The magnetization curve of the spin-(1, ½) XX sawtooth chain with single-ion anisotropy

Each cell n ∈ ℤ has spins aₙ and bₙ of lengths 1 and ½ (ħ = 1), and

H = H₀ − h Sᶻ_total, with H₀ = Σₙ [aˣₙbˣₙ + aʸₙbʸₙ + bˣₙaˣₙ₊₁ + bʸₙaʸₙ₊₁ + 0.5 (aˣₙaˣₙ₊₁ + aʸₙaʸₙ₊₁) + (aᶻₙ)²].

Bound M, the ground state's Sᶻ per cell, for h ≥ 0.

Bounds on energies, M and h are rounded outwards (lower ones down, upper ones up). Widths come from the printed bounds.

Let e(h) be the ground-state energy per cell. At h = 1, the translates of

K = 0.45 (aˣ₁bˣ₁ + aʸ₁bʸ₁) + 0.55 (aˣ₂bˣ₂ + aʸ₂bʸ₂) + 0.55 (bˣ₁aˣ₂ + bʸ₁aʸ₂) + 0.45 (bˣ₂aˣ₃ + bʸ₂aʸ₃) + 0.25 (aˣ₁aˣ₂ + aʸ₁aʸ₂) + 0.25 (aˣ₂aˣ₃ + aʸ₂aʸ₃) + 0.2 (aᶻ₁)² + 0.6 (aᶻ₂)² + 0.2 (aᶻ₃)² − 0.25 aᶻ₁ − 0.5 aᶻ₂ − 0.25 aᶻ₃ − 0.5 bᶻ₁ − 0.5 bᶻ₂

add up to H. The lowest sectors of K begin at −0.662 for total Sᶻ = 0 (26 states), −1.0383 for 1 (22), −1.036 for 2 (13) and −0.980 for 3 (5). So e(1) ≥ −1.039.

Below, L ≤ e comes in the same way from clusters of up to seven spins, with the best added operator that cancels between translates. These are separate certificates, which are not printed, and L(1) = −1.02012 improves on the bound from K. A matrix-product state with ⟨H₀⟩ ≤ ε and magnetization m (both rounded safely) gives e ≤ U = ε − hm, rounded up. Reversing all spins shows that M ≥ 0 for h > 0. A ground state at h is a trial state at h′, so (h′ − h)M ≤ U(h) − L(h′), and the best h′ on each side gives the last column. A cluster certificate proves M = 1.5 for h > 2.001.

h | ε | m | U | L | proved M
0 | −0.598 | 0 | −0.598 | −0.6061 | within ±0.15
0.2 | −0.5633 | 0.2969 | −0.6226 | −0.6265 | 0.08 to 0.49
0.4 | −0.51913 | 0.5 | −0.71913 | −0.71957 | 0.463 to 0.502
0.6 | −0.51913 | 0.5 | −0.81913 | −0.81971 | 0.4978 to 0.5025
0.8 | −0.51913 | 0.5 | −0.91913 | −0.91989 | 0.4989 to 0.5050
1 | −0.51913 | 0.5 | −1.01913 | −1.02012 | 0.49 to 0.68
1.2 | −0.2255 | 0.764 | −1.1423 | −1.155 | 0.61 to 0.93
1.4 | −0.0134 | 0.9279 | −1.3124 | −1.327 | 0.78 to 1.07
1.6 | 0.1896 | 1.0633 | −1.5116 | −1.526 | 0.92 to 1.20
1.8 | 0.434 | 1.2068 | −1.7382 | −1.751 | 1.06 to 1.31
2 | 1.00001 | 1.5 | −1.99999 | −2.00001 | 1.24 to 1.5
2.2 | 1 | 1.5 | −2.3 | −2.3 | 1.5

The trial energy −0.51913 − 0.5h exceeds L(0.4) by at most 0.00044 and L(1) by at most 0.00099, so 0.5 − 0.00044/(h − 0.4) ≤ M ≤ 0.5 + 0.00099/(1 − h) in between. For 0.55 ≤ h ≤ 0.85, this keeps M within 0.4970 to 0.5066, where 1/2 is 1/3 of saturation. The trial state at h = 0.4 has, averaged over n, ⟨aᶻₙ⟩ = 0.135, ⟨bᶻₙ⟩ = 0.365, ⟨aˣₙbˣₙ + aʸₙbʸₙ⟩ = −0.281, ⟨bˣₙaˣₙ₊₁ + bʸₙaʸₙ₊₁⟩ = −0.281, ⟨aˣₙaˣₙ₊₁ + aʸₙaʸₙ₊₁⟩ = −0.258 and ⟨(aᶻₙ)²⟩ = 0.172.

At h = 0.8, the rows 0.4 and 1 give (−0.71957 + 0.91913)/0.4 ≤ M ≤ (−0.91913 + 1.02012)/0.2. That interval depends on the cluster (a run of sites in the order a₁, b₁, a₂, …) as follows. The row a₁…a₃ beats the −1.039 of K on the same cluster, because K has only simple weights and no other added operator.

best of up to three clusters of each length, by the sum of both L | L(0.4) | L(1) | M(0.8) | width, as a part of saturation | time
a₁b₁a₂ | −0.824 | −1.082 | 0.23 to 0.82 | 39% | 0.1 s
a₁…b₂ | −0.753 | −1.04101 | 0.41 to 0.61 | 13% | 0.2 s
a₁…a₃ | −0.7238 | −1.0289 | 0.488 to 0.549 | 4.1% | 0.3 s
a₁…b₃ | −0.7209 | −1.0209 | 0.495 to 0.509 | 0.93% | 0.6 s
first table (up to 7 spins) | −0.71957 | −1.02012 | 0.4989 to 0.5050 | 0.41% | 3 s

The rounded table can't prove an exactly flat plateau, but it limits how wide one can be. A state of magnetization M has ⟨H₀⟩ ≥ L + hM for every row of the first table. To be a ground state it must lie at or below every trial energy, which is possible only between the fields listed here for chosen values of M.

M | ⟨H₀⟩ ≥ | lowest h | highest h
0 | −0.6061 | 0 | (−0.5633 + 0.6061)/0.2969 ≤ 0.15
1/2 | −0.51957 | (−0.51957 + 0.5633)/(0.5 − 0.2969) ≥ 0.21 | (−0.2255 + 0.51957)/(0.764 − 0.5) ≤ 1.12
1 | 0.074 | (0.074 + 0.2255)/(1 − 0.764) ≥ 1.26 | (0.434 − 0.074)/(1.2068 − 1) ≤ 1.75